H₅⁴⁺ as an irregular planar cluster: a lower bound from the local energy, built term by term

An electron moves around these fixed nuclei, with positions (x, y, z) in bohr:
  1: charge 1 at (0.1, 0.6, 0)
  2: charge 1 at (−1, −0.8, 0)
  3: charge 1 at (0.5, −0.8, 0)
  4: charge 1 at (1.5, 0.2, 0)
  5: charge 1 at (−1.1, 0.7, 0)
E is the ground-state energy. In atomic units, without the constant repulsion between the nuclei, H = −∇²/2 + V, where V is the sum over the nuclei of −(charge)/(distance from the nucleus). Write Δ for ∇².
A variational calculation with many Gaussians gives E ≈ −3.3359 (computed). The task is to prove a lower bound without a basis set.

Terms that are alike share a coefficient, and are written as sums:
  Σ is over all the nuclei
  Σ_A is over nucleus 1
  Σ_B is over nucleus 2
  Σ_C is over nucleus 3
  Σ_D is over nucleus 4
  Σ_F is over nucleus 5
  Σ_L is over the pair (3, 4), 1.4 apart
  Σ_M is over the pair (1, 3), 1.5 apart
  Σ_N is over the pair (1, 4), 1.5 apart
  Σ_O is over the pair (2, 3), 1.5 apart
  Σ_P is over the pair (2, 5), 1.5 apart
  Σ_T is over the triple (1, 3, 4)
Inside a sum, a, b and d are the electron's distances from the first, second and third nucleus. So |∇a| = 1 and Δa = 2/a, and c = ∇a·∇b is the cosine of the angle between the directions to the two nuclei. Also r² = x² + y² + z².

The local energy of φ = exp(−S) is
  W = Hφ/φ = V + ΔS/2 − |∇S|²/2.
For any state ψ, integration by parts gives ⟨ψ|H − W|ψ⟩ = ∫|∇ψ − ψ∇φ/φ|²/2 ≥ 0, so E ≥ inf W (Barta's inequality). Here S must be finite inside the region. It may have cusps, but no kink across a surface, which would add a delta function to W. W is concave in the coefficients of S, so optimizing them is a convex problem with one constraint for each configuration, and only a few constraints are active. Adding a multiple of f to S changes W at the rate Δf/2 − ∇S·∇f. It can raise the best bound by at most its coefficient times the sum of these rates, weighted by the active constraints' Lagrange multipliers. Limits are for ε → 0⁺. Where W diverges, the constraint is that its leading coefficient is not negative, and the rates are those of that coefficient. The rates use the printed coefficients. Multipliers and optimized values are only computed. The multipliers add up to 1, apart from those where W diverges, and negligible ones are left out. “Proved” means that W ≥ the bound was verified for all configurations by interval arithmetic on boxes, with 1/r as a coordinate far away, and with each pole bounded through its coefficient. Proved bounds are rounded down, and the gaps and their percentages come from the bounds and E as printed.

Start with S = α Σ_A(a) + β Σ_B(a) + γ Σ_C(a) + δ Σ_D(a) + η Σ_F(a), a product of orbitals on all the nuclei. W's poles at the nuclei must not be negative, so α ≥ 1, β ≥ 1, γ ≥ 1, δ ≥ 1 and η ≥ 1. But far away all the ∇a are parallel, so |∇S|² tends to at least 25, and the best bound is only −25/2. S needs each cusp only near its own nucleus.

Each new term comes from a scan of simple ones, with additive constants sized from the variational calculation. Every candidate in turn is added, with all the coefficients roughly optimized, and one is picked by how close its bound comes to the computed E, with a penalty for a long formula. The other candidates shown are sampled afterwards, favouring those that gain, but leaving out any that beat it or nearly tie. Pairs of the candidates shown are tried too, though some may be skipped. A pair is kept only if it looks clearly better than those tried that include the term picked and have no tiny coefficient. The search also tries dropping a term that it added earlier, or changing any additive constant in it. These tries are reported only when they are adopted.

Round 1. About 390 candidates are tried for a term ζf, including these:
  f = ln(Σ_A(exp(−0.5a)) + 0.7 Σ_B(exp(−0.5a)) + Σ_C(exp(−0.5a)) + Σ_D(exp(−0.5a)) + Σ_F(exp(−0.5a))).
  f = Σ_M((a − b)⁴), Δf = Σ_M(8(a − b)³/a − 8(a − b)³/b + 24(1 − c)(a − b)²).
  f = ln(Σ(exp(−1.2a))), for which, with m for the sum, ∇m = Σ((−1.2 exp(−1.2a))∇a), Δm = Σ((1.44 − 2.4/a) exp(−1.2a)) and Δf = Δm/m − |∇m|²/m².
  f = Σ_L(ln(a² + b²)), Δf = Σ_L(12/(a² + b²) − 4a²/(a² + b²)² − 4b²/(a² + b²)² − 8abc/(a² + b²)²).
  f = Σ_M(ln(3 + (a − b)²)), Δf = Σ_M(4(a − b)/(a(3 + (a − b)²)) − 4(a − b)/(b(3 + (a − b)²)) + 4(1 − c)/(3 + (a − b)²) + 8(a − b)²(c − 1)/(3 + (a − b)²)²).
  f = Σ_O(ln(a + b)), Δf = Σ_O(2/(a(a + b)) + 2/(b(a + b)) − 2(1 + c)/(a + b)²).
With all the coefficients optimized again:
  f | best ζ | bound
  ln(Σ_A(exp(−0.5a)) + 0.7 Σ_B(exp(−0.5a)) + Σ_C(exp(−0.5a)) + Σ_D(exp(−0.5a)) + Σ_F(exp(−0.5a))) | −7.6 | −3.55
  Σ_M((a − b)⁴) | −0.10 | −6.23
  ln(Σ(exp(−1.2a))) | −1.2 | −3.45
  Σ_L(ln(a² + b²)) | no gain (meaning under about 1% of what is left to gain)
  Σ_M(ln(3 + (a − b)²)) | −1.9 | −5.60
  Σ_O(ln(a + b)) | 0.51 | −9.88
Keep ln(Σ(exp(−1.2a))), so that S = α Σ_A(a) + β Σ_B(a) + γ Σ_C(a) + δ Σ_D(a) + η Σ_F(a) + ζ ln(Σ(exp(−1.2a))).
With ζ = −1.17, η = 0.09, δ = 0.03, γ = 0.2, β = 0.07 and α = 0.29, E ≥ −3.458 is proved, which leaves a gap of 0.12 to the computed E.

Round 2. About 320 candidates are tried for a term κf, including these:
  f = ln(Σ(1/(2 + a))), for which, with m for the sum, ∇m = Σ((−1/(2 + a)²)∇a), Δm = Σ(2/(2 + a)³ − 2/(a(2 + a)²)) and Δf = Δm/m − |∇m|²/m².
  f = Σ_N(b/(3 + a)), Δf = Σ_N(2/(b(3 + a)) − 2b/(a(3 + a)²) − 2c/(3 + a)² + 2b/(3 + a)³).
  f = Σ_A(ln(1 + a)), Δf = Σ_A(2/(a(1 + a)) − 1/(1 + a)²).
  f = z²/√(0.3 + r²), Δf = −7z²/((0.3 + r²)√(0.3 + r²)) + 3r²z²/((0.3 + r²)²√(0.3 + r²)) + 2/√(0.3 + r²).
  f = Σ_N(b/(0.3 + a)), Δf = Σ_N(2/(b(0.3 + a)) − 2b/(a(0.3 + a)²) − 2c/(0.3 + a)² + 2b/(0.3 + a)³).
With all the coefficients optimized again:
  f | best κ | bound
  ln(Σ(1/(2 + a))) | 1.6 | −3.422
  Σ_N(b/(3 + a)) | no gain
  Σ_A(ln(1 + a)) | −0.32 | −3.434
  z²/√(0.3 + r²) | −0.0050 | −3.450
  Σ_N(b/(0.3 + a)) | 0.0075 | −3.447
Keep ln(Σ(1/(2 + a))), so that S = α Σ_A(a) + β Σ_B(a) + γ Σ_C(a) + δ Σ_D(a) + η Σ_F(a) + ζ ln(Σ(exp(−1.2a))) + κ ln(Σ(1/(2 + a))).
With κ = 1.6, ζ = −1.38, η = 0.165, δ = 0.12, γ = 0.223, β = 0.147 and α = 0.3, E ≥ −3.427 is proved, which leaves a gap of 0.091.
At the optimum, the active constraints are:
  (1) (−0.09, 0.06, 0.63), 0.85 from nucleus 1: multiplier 0.64
  (2) (0.18, 1.07, 0), 0.48 from nucleus 1: multiplier 0.2
  (3) (0.84, −1, 0), 0.39 from nucleus 3: multiplier 0.14
  (4) (1/ε, 0, 0.1/ε), far away: multiplier 0.02
  (5) (ε − 1, −0.8, 0), on nucleus 2: εW → β − 0.807ζ − 0.161κ − 1 (to three digits), multiplier 0.19
  (6) (ε − 1.1, 0.7, 0), on nucleus 5: εW → η − 0.793ζ − 0.161κ − 1 (to three digits), multiplier 0.11

Round 3. About 310 candidates are tried for a term νf, including these:
  f = z²/(1 + r²)², Δf = 2/(1 + r²)² − 28z²/(1 + r²)³ + 24r²z²/(1 + r²)⁴.
  f = Σ_M(ln(a + b)), Δf = Σ_M(2/(a(a + b)) + 2/(b(a + b)) − 2(1 + c)/(a + b)²).
  f = ln(0.5 Σ_A(exp(−2a)) + Σ_B(exp(−2a)) + Σ_C(exp(−2a)) + Σ_D(exp(−2a)) + Σ_F(exp(−2a))).
  f = ln(1.5 Σ_A(exp(−2a)) + Σ_B(exp(−2a)) + Σ_C(exp(−2a)) + Σ_D(exp(−2a)) + Σ_F(exp(−2a))).
  f = Σ_P(1/(a² + b²)), Δf = Σ_P(−12/(a² + b²)² + 8a²/(a² + b²)³ + 8b²/(a² + b²)³ + 16abc/(a² + b²)³).
  f = Σ_L((a − b)³), Δf = Σ_L(−6a²/b + 30a + 6b²/a − 30b − 12ac + 12bc).
  f = Σ_L(1/(a + b)), Δf = Σ_L(−2/(a(a + b)²) − 2/(b(a + b)²) + 4(1 + c)/(a + b)³).
With all the coefficients optimized again:
  f | rates at (1), (2), (3), (4), (5), (6) | weighted sum | best ν | bound
  z²/(1 + r²)² | −1.3, 0.21, 0.14, 0, 0, 0 | −0.77 | −0.0068 | −3.418
  Σ_M(ln(a + b)) | −0.029, −0.64, −0.53, 0, 0, 0 | −0.22 | −0.079 | −3.406
  ln(0.5 Σ_A(exp(−2a)) + Σ_B(exp(−2a)) + Σ_C(exp(−2a)) + Σ_D(exp(−2a)) + Σ_F(exp(−2a))) | 0.97, 0.52, −0.78, 5.2, −1.8, −1.8 | 0.18 | 0.14 | −3.404
  ln(1.5 Σ_A(exp(−2a)) + Σ_B(exp(−2a)) + Σ_C(exp(−2a)) + Σ_D(exp(−2a)) + Σ_F(exp(−2a))) | 0.72, −0.14, −0.61, 5.2, −1.7, −1.7 | −0.059 | −0.063 | −3.419
  Σ_P(1/(a² + b²)) | 0.15, 0.22, 0.15, 0, 0, 0 | 0.16 | 0.011 | −3.420
  Σ_L((a − b)³) | −1.1, 0.28, −3.9, 0, 0, 0 | −1.2 | −0.0039 | −3.420
  Σ_L(1/(a + b)) | 0.094, 0.17, 0.048, 0, 0, 0 | 0.10 | 0.038 | −3.420
Keep ln(0.5 Σ_A(exp(−2a)) + Σ_B(exp(−2a)) + Σ_C(exp(−2a)) + Σ_D(exp(−2a)) + Σ_F(exp(−2a))), so that S = α Σ_A(a) + β Σ_B(a) + γ Σ_C(a) + δ Σ_D(a) + η Σ_F(a) + ζ ln(Σ(exp(−1.2a))) + κ ln(Σ(1/(2 + a))) + ν ln(0.5 Σ_A(exp(−2a)) + Σ_B(exp(−2a)) + Σ_C(exp(−2a)) + Σ_D(exp(−2a)) + Σ_F(exp(−2a))).
With ν = 0.14, κ = 1.56, ζ = −1.73, η = 0.14, δ = 0.1, γ = 0.217, β = 0.107 and α = 0.25, E ≥ −3.407 is proved, which leaves a gap of 0.071.
At the optimum, the active constraints are:
  (1) (0.22, −0.35, 0.66), 0.85 from nucleus 3: multiplier 0.7
  (2) (0.15, 1.05, 0), 0.45 from nucleus 1: multiplier 0.25
  (3) (0.7, −1.1, 0), 0.36 from nucleus 3: multiplier 0.03
  (4) (1/ε, 0.1/ε, 0), far away: multiplier 0.02
  (5) (ε − 1, −0.8, 0), on nucleus 2: εW → β − 0.807ζ − 0.161κ − 1.79ν − 1 (to three digits), multiplier 0.22
  (6) (ε − 1.1, 0.7, 0), on nucleus 5: εW → η − 0.793ζ − 0.161κ − 1.8ν − 1 (to three digits), multiplier 0.14

Round 4. About 310 candidates are tried for a term τf, including these:
  f = Σ_N(b/(1 + a)), Δf = Σ_N(2/(b(1 + a)) − 2b/(a(1 + a)²) − 2c/(1 + a)² + 2b/(1 + a)³).
  f = (x³ − 3xy²)/(1 + r²)², Δf = −36x³/(1 + r²)³ + 108xy²/(1 + r²)³ + 24r²x³/(1 + r²)⁴ − 72r²xy²/(1 + r²)⁴.
  f = Σ_D(ln(0.3 + a²)), Δf = Σ_D(6/(0.3 + a²) − 4a²/(0.3 + a²)²).
  f = Σ_N(a/(a + b)), Δf = Σ_N(2/(a(a + b)) − 2(2 + c)/(a + b)² − 2a/(b(a + b)²) + 4a(1 + c)/(a + b)³).
  f = Σ_T(1/(a + b + d)).
  f = Σ_A(1/(0.3 + a²)), Δf = Σ_A(8a²/(0.3 + a²)³ − 6/(0.3 + a²)²).
  f = ln(3 + r²), Δf = 6/(3 + r²) − 4r²/(3 + r²)².
With all the coefficients optimized again:
  f | rates at (1), (2), (3), (4), (5), (6) | weighted sum | best τ | bound
  Σ_N(b/(1 + a)) | 0.12, −0.085, 0.15, 0, 0, 0 | 0.067 | 0.040 | −3.403
  (x³ − 3xy²)/(1 + r²)² | 0.22, 0.78, 1.4, 0, 0, 0 | 0.39 | 0.023 | −3.399
  Σ_D(ln(0.3 + a²)) | −0.20, −0.32, −0.59, 0, 0, 0 | −0.24 | −0.070 | −3.392
  Σ_N(a/(a + b)) | −0.057, 0.00074, −0.12, 0, 0, 0 | −0.043 | −0.096 | −3.402
  Σ_T(1/(a + b + d)) | 0.073, 0.16, 0.19, 0, 0, 0 | 0.097 | 0.16 | −3.392
  Σ_A(1/(0.3 + a²)) | 0.90, 0.69, 0.58, 0, 0, 0 | 0.82 | 0.0050 | −3.402
  ln(3 + r²) | 0.23, −0.29, −0.55, 0, 0, 0 | 0.072 | 0.28 | −3.390
Keep ln(3 + r²), so that S = α Σ_A(a) + β Σ_B(a) + γ Σ_C(a) + δ Σ_D(a) + η Σ_F(a) + ζ ln(Σ(exp(−1.2a))) + κ ln(Σ(1/(2 + a))) + ν ln(0.5 Σ_A(exp(−2a)) + Σ_B(exp(−2a)) + Σ_C(exp(−2a)) + Σ_D(exp(−2a)) + Σ_F(exp(−2a))) + τ ln(3 + r²).
With τ = 0.27, ν = 0.14, κ = 2.1, ζ = −1.875, η = 0.11, δ = 0.07, γ = 0.17, β = 0.0772 and α = 0.194, E ≥ −3.393 is proved, which leaves a gap of 0.057.

Round 5. About 300 candidates are tried for a term ξf, including these:
  f = Σ_D(ln(0.3 + a²)).
  f = Σ_M((a − b)⁴).
  f = Σ_P((a − b)³), Δf = Σ_P(−6a²/b + 30a + 6b²/a − 30b − 12ac + 12bc).
  f = Σ_T(ln(a + b + d)).
  f = Σ_M(ln(a + b)).
With all the coefficients optimized again:
  f | best ξ | bound
  Σ_D(ln(0.3 + a²)) | −0.061 | −3.380
  Σ_M((a − b)⁴) | −0.0014 | −3.387
  Σ_P((a − b)³) | 0.0011 | −3.389
  Σ_T(ln(a + b + d)) | −0.060 | −3.383
  Σ_M(ln(a + b)) | −0.052 | −3.383
Keep Σ_D(ln(0.3 + a²)), so that S = α Σ_A(a) + β Σ_B(a) + γ Σ_C(a) + δ Σ_D(a) + η Σ_F(a) + ζ ln(Σ(exp(−1.2a))) + κ ln(Σ(1/(2 + a))) + ν ln(0.5 Σ_A(exp(−2a)) + Σ_B(exp(−2a)) + Σ_C(exp(−2a)) + Σ_D(exp(−2a)) + Σ_F(exp(−2a))) + τ ln(3 + r²) + ξ Σ_D(ln(0.3 + a²)).
With ξ = −0.06, τ = 0.25, ν = 0.15, κ = 1.85, ζ = −1.86, η = 0.11, δ = 0.15, γ = 0.158, β = 0.07 and α = 0.18, E ≥ −3.382 is proved, which leaves a gap of 0.046.

So far, S = 0.18 Σ_A(a) + 0.07 Σ_B(a) + 0.158 Σ_C(a) + 0.15 Σ_D(a) + 0.11 Σ_F(a) − 1.86 ln(Σ(exp(−1.2a))) + 1.85 ln(Σ(1/(2 + a))) + 0.15 ln(0.5 Σ_A(exp(−2a)) + Σ_B(exp(−2a)) + Σ_C(exp(−2a)) + Σ_D(exp(−2a)) + Σ_F(exp(−2a))) + 0.25 ln(3 + r²) − 0.06 Σ_D(ln(0.3 + a²))
gives E ≥ −3.382. The gap is 1.4% of the binding energy, −E.

The search went further. Those steps are left out, as each gained little or was not proved, but they did lead to a better bound. The best one proved is E ≥ −3.378, which leaves a gap of 0.042, and comes from
  S = 0.181 Σ_A(a) + 0.0765 Σ_B(a) + 0.167 Σ_C(a) + 0.154 Σ_D(a) + 0.117 Σ_F(a) − 1.902 ln(Σ(exp(−1.2a))) + 1.9 ln(Σ(1/(2 + a))) + 0.17 ln(0.5 Σ_A(exp(−2a)) + Σ_B(exp(−2a)) + Σ_C(exp(−2a)) + Σ_D(exp(−2a)) + Σ_F(exp(−2a))) + 0.3 ln(3 + r²) − 0.06 Σ_D(ln(0.3 + a²)) − 0.05√(0.3 + r²).